A ground-state mean from energy bounds: an Ising model with transverse fields on some sites on an open chain of four sites

Each site has a spin ½ with Pauli matrices X, Y, Z, and a string is a product of these. Enclose ⟨O⟩ in any ground state, for
  (a) H = −Z₁Z₂ − Z₂Z₃ − Z₃Z₄ − 2X₁ − 3X₂ − 2X₄
    O = Z₁Z₂ + Z₂Z₃ + Z₃Z₄
  (b) H = −3Z₁Z₂ − 2Z₂Z₃ − 3Z₃Z₄ − 3X₂ − X₃ − 2X₄
    O = Z₁Z₂ + Z₂Z₃ + Z₃Z₄
  (c) H = 3Z₁Z₂ − Z₂Z₃ + 3Z₃Z₄ − 2X₃ − X₄
    O = X₃ + X₄

Bounds are rounded outwards (lower ones down, upper ones up). Percentages come from the rounded numbers as printed.

(a) For an upper bound, take these blocks side by side (unnormalized, with Z = 1 on ↑):
  3|↑↑⟩ + 4|↑↓⟩ + 3|↓↑⟩ + 5|↓↓⟩ on sites 1 and 2, with ⟨X₁⟩ = 58/59, ⟨X₂⟩ = 54/59, ⟨Z₂⟩ = −23/59, ⟨Z₁Z₂⟩ = 9/59
  2|↓↑⟩ + 3|↓↓⟩ on sites 3 and 4, with ⟨Z₃⟩ = −1, ⟨X₄⟩ = 12/13, ⟨Z₃Z₄⟩ = 5/13
A term's mean is the product of its parts' means in the blocks. This gives ⟨H⟩ = −9/59 − (−23/59)·(−1) − 5/13 − 2·(58/59) − 3·(54/59) − 2·(12/13) = −5741/767 ≤ −7.4850.

If K = H + λO has ⟨K⟩ ≥ L in every state, then in a ground state λ⟨O⟩ is at least L minus the trial energy.

For λ = 1/2, K = −(1/2)Z₁Z₂ − (1/2)Z₂Z₃ − (1/2)Z₃Z₄ − 2X₁ − 3X₂ − 2X₄. On any set of mutually anticommuting strings P, Σ⟨P⟩² ≤ 1, because the operator Σ⟨P⟩P has the mean Σ⟨P⟩² and squares to that same number. These inequalities can be added with weights. The weighted sets
  2 × {Z₁Z₂, X₁}
  1 × {Z₁Z₂, X₂}
  2 × {Z₂Z₃, X₂}
  2 × {Z₃Z₄, X₄}
add up to 3⟨Z₁Z₂⟩² + 2⟨Z₂Z₃⟩² + 2⟨Z₃Z₄⟩² + 2⟨X₁⟩² + 3⟨X₂⟩² + 2⟨X₄⟩² ≤ 7. By Cauchy–Schwarz, with each squared coupling divided by its coefficient in that sum,
  ⟨K⟩² ≤ 7·((1/4)/3 + (1/4)/2 + (1/4)/2 + 4/2 + 9/3 + 4/2) = 154/3,
so ⟨O⟩ ≥ (−√(154/3) + 7.485)/(1/2) ≥ 0.640.

For λ = −1/2, K = −(3/2)Z₁Z₂ − (3/2)Z₂Z₃ − (3/2)Z₃Z₄ − 2X₁ − 3X₂ − 2X₄. The weighted sets
  4 × {Z₁Z₂, X₁}
  1 × {Z₁Z₂, X₂}
  5 × {Z₂Z₃, X₂}
  4 × {Z₃Z₄, X₄}
add up to 5⟨Z₁Z₂⟩² + 5⟨Z₂Z₃⟩² + 4⟨Z₃Z₄⟩² + 4⟨X₁⟩² + 6⟨X₂⟩² + 4⟨X₄⟩² ≤ 14. By Cauchy–Schwarz,
  ⟨K⟩² ≤ 14·((9/4)/5 + (9/4)/5 + (9/4)/4 + 4/4 + 9/6 + 4/4) = 2779/40,
so ⟨O⟩ ≤ (√(2779/40) − 7.485)/(1/2) ≤ 1.701.

Hence 0.640 ≤ ⟨O⟩ ≤ 1.701, which is 18% of [−3, 3]. Numerically (uncertified) ⟨O⟩ ≈ 1.004.

(b) For an upper bound, take these blocks side by side:
  4|↑↑⟩ + |↑↓⟩ on sites 1 and 2, with ⟨X₂⟩ = 8/17, ⟨Z₂⟩ = ⟨Z₁Z₂⟩ = 15/17
  7|↑↑⟩ + 2|↑↓⟩ + |↓↑⟩ + |↓↓⟩ on sites 3 and 4, with ⟨X₃⟩ = 18/55, ⟨Z₃⟩ = 51/55, ⟨X₄⟩ = 6/11, ⟨Z₃Z₄⟩ = 9/11
This gives ⟨H⟩ = −3·(15/17) − 2·(15/17)·(51/55) − 3·(9/11) − 3·(8/17) − 18/55 − 2·(6/11) = −8946/935 ≤ −9.5679.

For λ = 1, K = −2Z₁Z₂ − Z₂Z₃ − 2Z₃Z₄ − 3X₂ − X₃ − 2X₄. The weighted sets
  7 × {Z₁Z₂, X₂}
  2 × {Z₂Z₃, X₂}
  2 × {Z₂Z₃, X₃}
  1 × {Z₃Z₄, X₃}
  6 × {Z₃Z₄, X₄}
add up to 7⟨Z₁Z₂⟩² + 4⟨Z₂Z₃⟩² + 7⟨Z₃Z₄⟩² + 9⟨X₂⟩² + 3⟨X₃⟩² + 6⟨X₄⟩² ≤ 18. By Cauchy–Schwarz,
  ⟨K⟩² ≤ 18·(4/7 + 1/4 + 4/7 + 9/9 + 1/3 + 4/6) = 855/14,
so ⟨O⟩ ≥ (−√(855/14) + 9.5679) ≥ 1.753.

For λ = −3, K = −6Z₁Z₂ − 5Z₂Z₃ − 6Z₃Z₄ − 3X₂ − X₃ − 2X₄. The weighted sets
  5 × {Z₁Z₂, X₂}
  2 × {Z₂Z₃, X₂}
  2 × {Z₂Z₃, X₃}
  5 × {Z₃Z₄, X₄}
add up to 5⟨Z₁Z₂⟩² + 4⟨Z₂Z₃⟩² + 5⟨Z₃Z₄⟩² + 7⟨X₂⟩² + 2⟨X₃⟩² + 5⟨X₄⟩² ≤ 14. By Cauchy–Schwarz,
  ⟨K⟩² ≤ 14·(36/5 + 25/4 + 36/5 + 9/7 + 1/2 + 4/5) = 3253/10,
so ⟨O⟩ ≤ (√(3253/10) − 9.5679)/3 ≤ 2.823.

Hence 1.753 ≤ ⟨O⟩ ≤ 2.823, which is 18% of [−3, 3]. Numerically ⟨O⟩ ≈ 2.430.

(c) For an upper bound, take these blocks side by side:
  |↓↑⟩ on sites 1 and 2, with ⟨Z₂⟩ = 1, ⟨Z₁Z₂⟩ = −1
  |↑↑⟩ + 4|↑↓⟩ + |↓↑⟩ + |↓↓⟩ on sites 3 and 4, with ⟨X₃⟩ = ⟨X₄⟩ = 10/19, ⟨Z₃⟩ = 15/19, ⟨Z₃Z₄⟩ = −15/19
This gives ⟨H⟩ = 3·(−1) − 15/19 + 3·(−15/19) − 2·(10/19) − 10/19 = −147/19 ≤ −7.7368.

For λ = 1, K = 3Z₁Z₂ − Z₂Z₃ + 3Z₃Z₄ − X₃. The weighted sets
  3 × {Z₁Z₂}
  1 × {Z₂Z₃, X₃}
  3 × {Z₃Z₄, X₃}
add up to 3⟨Z₁Z₂⟩² + ⟨Z₂Z₃⟩² + 3⟨Z₃Z₄⟩² + 4⟨X₃⟩² ≤ 7. By Cauchy–Schwarz,
  ⟨K⟩² ≤ 7·(9/3 + 1 + 9/3 + 1/4) = 203/4,
so ⟨O⟩ ≥ (−√(203/4) + 7.7368) ≥ 0.612.

For λ = −3/2, K = 3Z₁Z₂ − Z₂Z₃ + 3Z₃Z₄ − (7/2)X₃ − (5/2)X₄. The weighted sets
  5 × {Z₁Z₂}
  3 × {Z₂Z₃, X₃}
  4 × {Z₃Z₄, X₃}
  5 × {Z₃Z₄, X₄}
add up to 5⟨Z₁Z₂⟩² + 3⟨Z₂Z₃⟩² + 9⟨Z₃Z₄⟩² + 7⟨X₃⟩² + 5⟨X₄⟩² ≤ 17. By Cauchy–Schwarz,
  ⟨K⟩² ≤ 17·(9/5 + 1/3 + 9/9 + (49/4)/7 + (25/4)/5) = 1564/15,
so ⟨O⟩ ≤ (√(1564/15) − 7.7368)/(3/2) ≤ 1.650.

Hence 0.612 ≤ ⟨O⟩ ≤ 1.650, which is 26% of [−2, 2]. Numerically ⟨O⟩ ≈ 1.027.